Bounds on the charge dispersion of a superconducting island with Josephson energy −25 cos φ + 2.4 cos 2φ − 2.4 cos 3φ

A superconducting island has H = 4(n − g)² + V in units of its charging energy e²/2C, with V = −25 cos φ + 2.4 cos 2φ − 2.4 cos 3φ. The phase φ has period 2π, and n = −i d/dφ counts Cooper pairs, with no cut-off. The offset charge is g. V has a local minimum of −25.0 at φ = 0; a local maximum of 29.8 at φ = π. Bound the charge dispersion, Δ, which is the ground energy at g = ½ minus that at g = 0.

Bounds, including derived ones, are rounded outwards (lower ones down, upper ones up). Percentages and the relative width of Δ's interval come from the printed numbers, and keep two significant digits.

Gauging g away makes ψ periodic at g = 0 and antiperiodic at g = ½. Let E₀ be the lowest periodic level, and E₊ and E₋ the lowest even and odd antiperiodic ones, so that Δ = min(E₊, E₋) − E₀. In z = cos φ, V = −9.6z³ + 4.8z² − 17.8z − 2.4. Each of these states has the sign of a known function G, so μₜ = ∫zᵗ Gψ dφ are moments of a positive measure (Handy and Bessis). Write (H − E)Gh = GR, with primes for d/dz. Then ∫GRψ = 0 for h = zᵗ is their recursion, and their Hankel minors are nonnegative.
For E₀, with G = 1 and μ₀ = 1:
  R = (4z² − 4)h″ + 4zh′ + (−9.6z³ + 4.8z² − 17.8z − 2.4 − E)h
  −9.6μₜ₊₃ + 4.8μₜ₊₂ − 17.8μₜ₊₁ + [0.8(5t² − 3) − E]μₜ − 4t(t − 1)μₜ₋₂ = 0
  μ₃ = (−12 − 5E − 89μ₁ + 24μ₂)/48
  μ₄ = (−12 − 5E − 73μ₁ − 10Eμ₁ − 154μ₂)/96
  μ₅ = (−996 + 385E + 7045μ₁ − 120Eμ₁ − 720μ₂ − 240Eμ₂)/2304
For E₊, with G = cos(φ/2) and μ₀ = 1:
  R = (4z² − 4)h″ + (8z − 4)h′ + (−9.6z³ + 4.8z² − 17.8z − 1.4 − E)h
  −9.6μₜ₊₃ + 4.8μₜ₊₂ − 17.8μₜ₊₁ + [0.2(20t² + 20t − 7) − E]μₜ − 4tμₜ₋₁ − 4t(t − 1)μₜ₋₂ = 0
  μ₃ = (−7 − 5E − 89μ₁ + 24μ₂)/48
  μ₄ = (−47 − 5E − 23μ₁ − 10Eμ₁ − 154μ₂)/96
  μ₅ = (−1861 + 385E + 5725μ₁ − 120Eμ₁ + 1440μ₂ − 240Eμ₂)/2304
For E₋, with G = sin(φ/2) and μ₀ = 1:
  R = (4z² − 4)h″ + (8z + 4)h′ + (−9.6z³ + 4.8z² − 17.8z − 1.4 − E)h
  −9.6μₜ₊₃ + 4.8μₜ₊₂ − 17.8μₜ₊₁ + [0.2(20t² + 20t − 7) − E]μₜ + 4tμₜ₋₁ − 4t(t − 1)μₜ₋₂ = 0
  μ₃ = (−7 − 5E − 89μ₁ + 24μ₂)/48
  μ₄ = (33 − 5E − 23μ₁ − 10Eμ₁ − 154μ₂)/96
  μ₅ = (−901 + 385E + 9565μ₁ − 120Eμ₁ + 1440μ₂ − 240Eμ₂)/2304

An h with R > 0 contradicts this, and so excludes E. For G = 1 and E = −16,
  h = −z³ − z + 0.1
  h′ = −3z² − 1
  h″ = −6z
  R = 9.6z⁶ − 4.8z⁵ + 27.4z⁴ − 55.36z³ + 18.28z² + 4.62z + 1.36
R is positive for −1 < z < 1, with minimum 0.21 at z ≈ 0.890. Here h changes sign at z ≈ 0.0990. Kept only where h < 0, so that hR < 0, the test function is a trial state of energy below E, so E₀ < −16.
For G = cos(φ/2) and E = −18.4,
  h = z³ + 2z² + z + 1.67
  h′ = 3z² + 4z + 1
  h″ = 6z + 4
  R = −9.6z⁶ − 14.4z⁵ − 17.8z⁴ + 18.168z³ + 60.216z² − 44.726z + 8.39
R is positive for −1 < z < 1. As h > 0 too, the local energy E + R/h exceeds E, and E₊ > −18.4 (Barta).
The table has the best bounds found as more moments are used, each with an exactly checked h. Diagonalization guides the search for E.

moments up to | E₀ | E₊ | E₋ | Δ | seconds
z⁴ | [−23.1, −2.3] | [−22.3, −10.2] | [−18.3, 10.0] | ≤ 12.9 | 0.1
z⁶ | [−18.5, −16.5] | [−18.2, −16.9] | [−6.9, −3.1] | ≤ 1.6 | 0.1
z⁸ | [−17.58, −17.45] | [−17.546, −17.483] | [−4.68, −4.43] | ≤ 0.097 | 0.1
z¹⁰ | [−17.5137, −17.5084] | [−17.5121, −17.5098] | [−4.533, −4.5225] | ≤ 0.0039 | 0.2
z¹² | [−17.51107, −17.51092] | [−17.510883, −17.510826] | [−4.52712, −4.52685] | [0.000037, 0.000244] | 0.2
z¹⁶ | [−17.510998392, −17.510998341] | [−17.510852034, −17.510852016] | [−4.526969025, −4.526968935] | [0.000146307, 0.000146376] | 0.3

The last interval for Δ has a width of 4.7×10⁻⁴ times its midpoint. At g = ½ the ground state is even about φ = 0 in this gauge, and the first excitation energy lies in [12.983882991, 12.983883099].

The same method gives Δ as the capacitance is scaled, with V and the unit of energy kept. The factors 2 and 3 were not tried, as diagonalization gives too small a Δ there. The semiclassical estimate is 2ω exp(−S)/√(eπ), where ω is a well's harmonic quantum and S the action under the barrier at ω/2 above the minimum.

factor | Δ | ω | S | estimate | against the nearer bound
0.5 | [0.009884197, 0.009884205] | 24.33 | 6.721 | 0.0201 | 100% above
1 | [0.000146307, 0.000146376] | 17.20 | 10.759 | 2.50×10⁻⁴ | 71% above